The π population of Cl10 in chloranil from energy bounds alone

Chloranil, C₆Cl₄O₂, has the SMILES O=C1C(Cl)=C(Cl)C(=O)C(Cl)=C1Cl, whose order numbers its heavy atoms. It is held planar, with these (y, z) in Å and their images under y → −y and z → −z: O1 (2.67, 0), C2 (1.45, 0), C3 (0.67, 1.28), Cl4 (1.60, 2.70). Ĥ is the Coulomb Hamiltonian of 10 of its 16 valence π electrons (110 electrons in all are frozen) in 9 orbitals: π₄² π₅² π₆² π₇² π₈² of Hartree–Fock (RHF) in 6-31G, and the 4 virtual π combinations closest to the STO-3G space. Its rounded integrals define a finite-basis problem, not the continuum one. Energies are in mEh, with totals counted from E(RHF) = −2214.513 Eh. The Fock levels are π₄ −540 (16% each on O1 and O8), π₅ −525, π₆ −514, π₇ −417 (11% each on O1 and O8), π₈ −402, π₉ 8 (17% each on O1 and O8), π₁₀ 155, π₁₁ 194 (30% each on C2 and C7) and π₁₂ 340 (17% each on C2 and C7). Percentages are uncertified weights of orbitals on atoms and, below, of vectors in excitations i → a of the RHF determinant (only the largest are listed).

ψ is the lowest of 1374 ¹Ag states (in D₂h), and A is the π population of Cl10, the number of electrons in its atomic orbital, averaged over its D₂h images. Operators are projected on these states. Atomic orbitals are the valence STO-3G functions, projected on all valence π orbitals, inactive ones included, and Löwdin-orthogonalized. Enclose ⟨A⟩ in ψ from the concavity of the lowest energy of Ĥ + λA, using a sharp floor under the second level and these trial states, found anew at each λ in fixed orbitals: configuration interaction truncated by excitation rank. Bounds are rounded outwards. Widths are taken from the printed bounds; other table entries, intermediate steps and diagnostics use unrounded values.

As exceptions, the worked example's bounds on ⟨A⟩, its δ, each λ* and ratios quoted in the text come from the printed numbers. The Ritz bound U is rounded up, and Temple's L down.

Shell by shell, RHF gives 0.3678 (frozen electrons) + 2×0.1182 (π₄) + 2×0.2340 (π₅) + 2×0.2129 (π₆) + 2×0.0987 (π₇) + 2×0.1191 (π₈) ≈ 1.934. A's spectrum lies between A₋ = 0.36 and A₊ = 2. With ψ as a trial state, the lowest ¹Ag level of Ĥ + λ(A − 1.93) obeys E₀(λ) ≤ E₀(0) + λ(⟨A⟩ − 1.93). So ⟨A⟩ is enclosed by a Ritz bound U ≥ E₀(0) and Temple's L = E − σ²/(β − E) ≤ E₀(±λ), where E and σ are a trial state's mean energy and spread. β is the second level (at λ = 0, 59% π₆ → π₉) rounded down, and is proved by an untimed Cholesky factorization after lifting the lowest state. λ is in mEh.

CISDT (277 functions) has U = −35.58. At λ = 200, L = −37.929 − 35.795²/(261 + 37.929) ≈ −42.22, so ⟨A⟩ ≥ 1.93 + (−42.22 + 35.58)/200 ≈ 1.896. At λ = −500, L = −41.126 − 29.533²/(334 + 41.126) ≈ −43.46, so ⟨A⟩ ≤ 1.93 + (−35.58 + 43.46)/500 ≈ 1.946.
λ | E | σ | β | L | ⟨A⟩
−2000 | −102.67 | 26.8 | 291 | −104.50 | ≤ 1.965
−1000 | −56.66 | 27.0 | 332 | −58.55 | ≤ 1.953
−500 | −41.13 | 29.5 | 334 | −43.46 | ≤ 1.946
−200 | −36.18 | 31.8 | 317 | −39.05 | ≤ 1.948
−100 | −35.57 | 32.7 | 306 | −38.71 | ≤ 1.962
0 | −35.59 | 33.7 | 293 | −39.05 | –
50 | −35.87 | 34.2 | 285 | −39.52 | ≥ 1.851
100 | −36.34 | 34.7 | 277 | −40.19 | ≥ 1.883
200 | −37.93 | 35.8 | 261 | −42.22 | ≥ 1.896
500 | −49.03 | 39.5 | 206 | −55.15 | ≥ 1.890
1000 | −99.43 | 48.5 | 103 | −111.06 | ≥ 1.854

Summed over excited states, the uncertified curvature −E₀″(0) is χ = 2×0.0601²/329 (59% π₆ → π₉) + 2×0.0571²/372 (27% π₆ → π₉) + 2×0.0614²/495 (64% π₅ → π₁₀) + 2×0.0487²/516 (47% π₄ → π₁₁) + … ≈ 7.34×10⁻⁵. If the uncertainty δ = U − L(0) = 3.47 and χ stayed constant, ±λ would give a width of 2δ/λ + χλ, which is least, 0.045, at λ* = √(6.94/(7.34×10⁻⁵)) ≈ 310. Of the actual 0.050, rounding aside, about 47% comes from curvature, 42% from the errors of L and the rest from the error of U. Upper bounds E cannot replace L: doing so at λ = ±10 would claim [1.92592, 1.92665], and miss the true 1.92574.

For each trial space, trying round λ in a range set by λ*, the excitation gap and A's spread, and with the width in units of 0.00777, the distance from RHF's 1.93351 to the uncertified true 1.92574:
trial | dimension | ms each | δ | λ* | best λ tried | lower | upper | width
RHF | 1 | <0.1 | 97 | 1600 | 500, −1000 | 1.61 | A₊ | 50
CISD | 67 | 0.5 | 4.6 | 350 | 200, −500 | 1.889 | 1.950 | 7.9
CISDT | 277 | 3 | 3.5 | 310 | 200, −500 | 1.896 | 1.946 | 6.4
CISDTQ | 720 | 38 | 0.046 | 35 | ±50 | 1.9228 | 1.9284 | 0.72
CISDTQ5 | 1119 | 160 | 0.014 | 20 | ±20 | 1.9242 | 1.9272 | 0.39
CISDTQ56 | 1328 | 250 | 6.0×10⁻⁵ | 1.3 | ±1 | 1.92564 | 1.92584 | 0.026

From CISDT to CISDTQ56, δ shrinks 58000-fold and the width 250-fold. The RHF value, 1.933505, is first excluded by CISDTQ, and CISDTQ56 proves that correlation in this space lowers ⟨A⟩ by 0.00766 to 0.00787. Of the uncertified shift, −0.0078, changes of occupation (chiefly π₄ −0.017, π₇ −0.047, π₈ −0.034, π₉ +0.055 and π₁₀ +0.030) supply −0.0106. The other 0.0028 is off-diagonal, A_pq times the density matrix, with its largest terms from π₄–π₇ (2×0.108×0.0227 ≈ 0.0049) and π₅–π₁₀ (2×0.0613×(−0.0142) ≈ −0.0017).